Ising chain, with J₁, J₃, J₄, K, L and h

An infinite chain has spins σ = ±1. The energy is the sum over i of w = J₁σᵢ₋₁σᵢ + J₃σᵢ₋₃σᵢ + J₄σᵢ₋₄σᵢ + Kσᵢ₋₂σᵢ₋₁σᵢ + Lσᵢ₋₄σᵢ₋₂σᵢ − hσᵢ. Bound the least energy per site, E₀, over all sequences, for (J₁, J₃, J₄, K, L, h) = (1, 2, 2, 1, −1, 5) and (6, 1, 2, 1, 1, 8).

A sequence is a walk v → v′ on 16 states, the last four symbols, and w(x) is the cost of appending x. For any function u, u(v′) − u(v) telescopes, so E₀ ≥ min [w + u(v′) − u(v)] over all steps. Any cycle's mean cost is an upper bound, and the best u reaches the minimum mean cycle.

For (1, 2, 2, 1, −1, 5), no step is cheaper than appending + to −−+−, so E₀ ≥ −1 − 2 − 2 − 1 + 1 − 5 = −10. Let fₖ(v) = min [w + fₖ₋₁(v′)], with f₀ = 0, be the least cost of k steps from v.

v | w(+) | w(−) | f₁ | f₂ | f₃ | f₄ | f₅ | f₆
++++ | 0 | 0 | 0 | −4 | −4 | −12 | −18 | −22
+++− | −4 | 4 | −4 | −4 | −12 | −18 | −22 | −24
++−+ | 0 | 0 | 0 | −8 | −14 | −18 | −20 | −20
++−− | 0 | 0 | 0 | −4 | −14 | −20 | −22 | −24
+−++ | −4 | 4 | −4 | −6 | −6 | −10 | −16 | −20
+−+− | −8 | 8 | −8 | −14 | −18 | −20 | −20 | −24
+−−+ | −4 | 4 | −4 | −10 | −12 | −16 | −18 | −20
+−−− | −4 | 4 | −4 | −14 | −20 | −22 | −24 | −26
−+++ | −2 | 2 | −2 | −2 | −6 | −10 | −16 | −20
−++− | −6 | 6 | −6 | −6 | −14 | −20 | −24 | −26
−+−+ | −6 | 6 | −6 | −10 | −12 | −12 | −16 | −22
−+−− | −6 | 6 | −6 | −10 | −16 | −18 | −22 | −24
−−++ | −6 | 6 | −6 | −8 | −8 | −12 | −16 | −22
−−+− | −10 | 10 | −10 | −16 | −20 | −22 | −22 | −26
−−−+ | −10 | 10 | −10 | −16 | −18 | −18 | −22 | −26
−−−− | −10 | 10 | −10 | −20 | −26 | −28 | −28 | −32

Cutting the walk into free pieces of k steps gives E₀ ≥ min fₖ/k = −10, −10, −26/3, −7, −28/5, −16/3. Karp's algorithm finds the cycle (++++−+−), which gives E₀ ≤ −24/7, leaving gaps of 49%, 49%, 39%, 27%, 16%, 14%. Gaps are relative to the full range of the energy per site, from the minimum to the maximum mean cycle, 94/7. Take u = min [fₖ + (24/7)k] over k = 0 to 6. Then no excess Δ = w + u(v′) − u(v) + 24/7 is negative:

v | u | Δ(+) | Δ(−)
++++ | −10/7 | 24/7 | 0
+++− | −34/7 | 0 | 6
++−+ | −30/7 | 50/7 | 0
++−− | −44/7 | 46/7 | 0
+−++ | −4/7 | 0 | 8/7
+−+− | −54/7 | 0 | 94/7
+−−+ | −22/7 | 0 | 6/7
+−−− | −68/7 | 0 | 10/7
−+++ | 0 | 0 | 4/7
−++− | −48/7 | 0 | 10
−+−+ | −22/7 | 0 | 34/7
−+−− | −40/7 | 0 | 38/7
−−++ | −18/7 | 0 | 36/7
−−+− | −68/7 | 0 | 122/7
−−−+ | −64/7 | 0 | 90/7
−−−− | −110/7 | 0 | 94/7

Δ vanishes along +−+− → −+−+ → +−++ → −+++ → ++++ → +++− → ++−+ → +−+−, which repeats (++++−+−), so E₀ = (3L − J₁ − J₃ − J₄ − K − 3h)/7 = −24/7. No other cycle ties. A cheapest fault, …(++++−+−) +++−+− (++++−+−)…, pays 4/7 on −+++ → +++−. Now vary h ≥ 0 alone. As E₀ is concave, certificates at the crossings and limits (not shown) prove the whole table.

a ground state | E₀ | range
(+++−−−−) | (h − 21)/7 | 0 ≤ h ≤ 7/3
(++−+−) | (−11 − h)/5 | 7/3 ≤ h ≤ 4
(++++−+−) | (−9 − 3h)/7 | 4 ≤ h ≤ 11
(+) | 5 − h | h ≥ 11

For (6, 1, 2, 1, 1, 8), no step is cheaper than appending + to −−+−, so E₀ ≥ −6 − 1 − 2 − 1 − 1 − 8 = −19.

v | w(+) | w(−) | f₁ | f₂ | f₃ | f₄ | f₅ | f₆
++++ | 3 | −3 | −3 | −14 | −15 | −26 | −33 | −36
+++− | −11 | 11 | −11 | −12 | −23 | −30 | −33 | −44
++−+ | −1 | 1 | −1 | −12 | −19 | −22 | −33 | −38
++−− | −11 | 11 | −11 | −14 | −27 | −30 | −37 | −48
+−++ | 1 | −1 | −1 | −18 | −19 | −30 | −37 | −40
+−+− | −13 | 13 | −13 | −16 | −23 | −34 | −35 | −46
+−−+ | −3 | 3 | −3 | −16 | −19 | −26 | −37 | −38
+−−− | −13 | 13 | −13 | −18 | −27 | −30 | −37 | −48
−+++ | −3 | 3 | −3 | −8 | −17 | −20 | −29 | −36
−++− | −17 | 17 | −17 | −18 | −29 | −36 | −39 | −50
−+−+ | −3 | 3 | −3 | −10 | −21 | −22 | −33 | −40
−+−− | −13 | 13 | −13 | −16 | −29 | −32 | −39 | −50
−−++ | −5 | 5 | −5 | −12 | −13 | −24 | −31 | −34
−−+− | −19 | 19 | −19 | −22 | −29 | −40 | −41 | −52
−−−+ | −5 | 5 | −5 | −14 | −17 | −24 | −35 | −36
−−−− | −15 | 15 | −15 | −20 | −29 | −32 | −39 | −50

So E₀ ≥ min fₖ/k = −19, −11, −29/3, −10, −41/5, −26/3. Karp's algorithm finds the cycle (++−+−), which gives E₀ ≤ −33/5, leaving gaps of 57%, 20%, 14%, 16%, 7.4%, 9.6%. Gaps are relative to the full range, 108/5. Take u = min [fₖ + (33/5)k] over k = 0 to 6. Then no excess Δ = w + u(v′) − u(v) + 33/5 is negative:

v | u | Δ(+) | Δ(−)
++++ | −4/5 | 48/5 | 0
+++− | −22/5 | 0 | 68/5
++−+ | 0 | 4/5 | 0
++−− | −42/5 | 0 | 88/5
+−++ | −24/5 | 62/5 | 0
+−+− | −38/5 | 0 | 84/5
+−−+ | −4 | 38/5 | 0
+−−− | −42/5 | 0 | 88/5
−+++ | 0 | 14/5 | 26/5
−++− | −52/5 | 0 | 128/5
−+−+ | −6/5 | 0 | 16/5
−+−− | −52/5 | 0 | 108/5
−−++ | 0 | 8/5 | 6/5
−−+− | −68/5 | 0 | 144/5
−−−+ | −2 | 18/5 | 0
−−−− | −52/5 | 0 | 108/5

Δ vanishes along +−+− → −+−+ → +−++ → −++− → ++−+ → +−+−, which repeats (++−+−), so E₀ = (J₃ + L − 3J₁ − 3J₄ − 3K − h)/5 = −33/5. No other cycle ties. A cheapest fault, …(++−+−) ++−++−+− (++−+−)…, pays 4/5 on ++−+ → +−++. Now vary K alone.

a ground state | E₀ | range
(+) | 2 + K | K ≤ −13
(+−+−−) | (3K − 16)/5 | −13 ≤ K ≤ −3
(+−) | −5 | −3 ≤ K ≤ −5/3
(++−+−) | (−30 − 3K)/5 | −5/3 ≤ K ≤ 5/3
(++−) | (−16 − 3K)/3 | K ≥ 5/3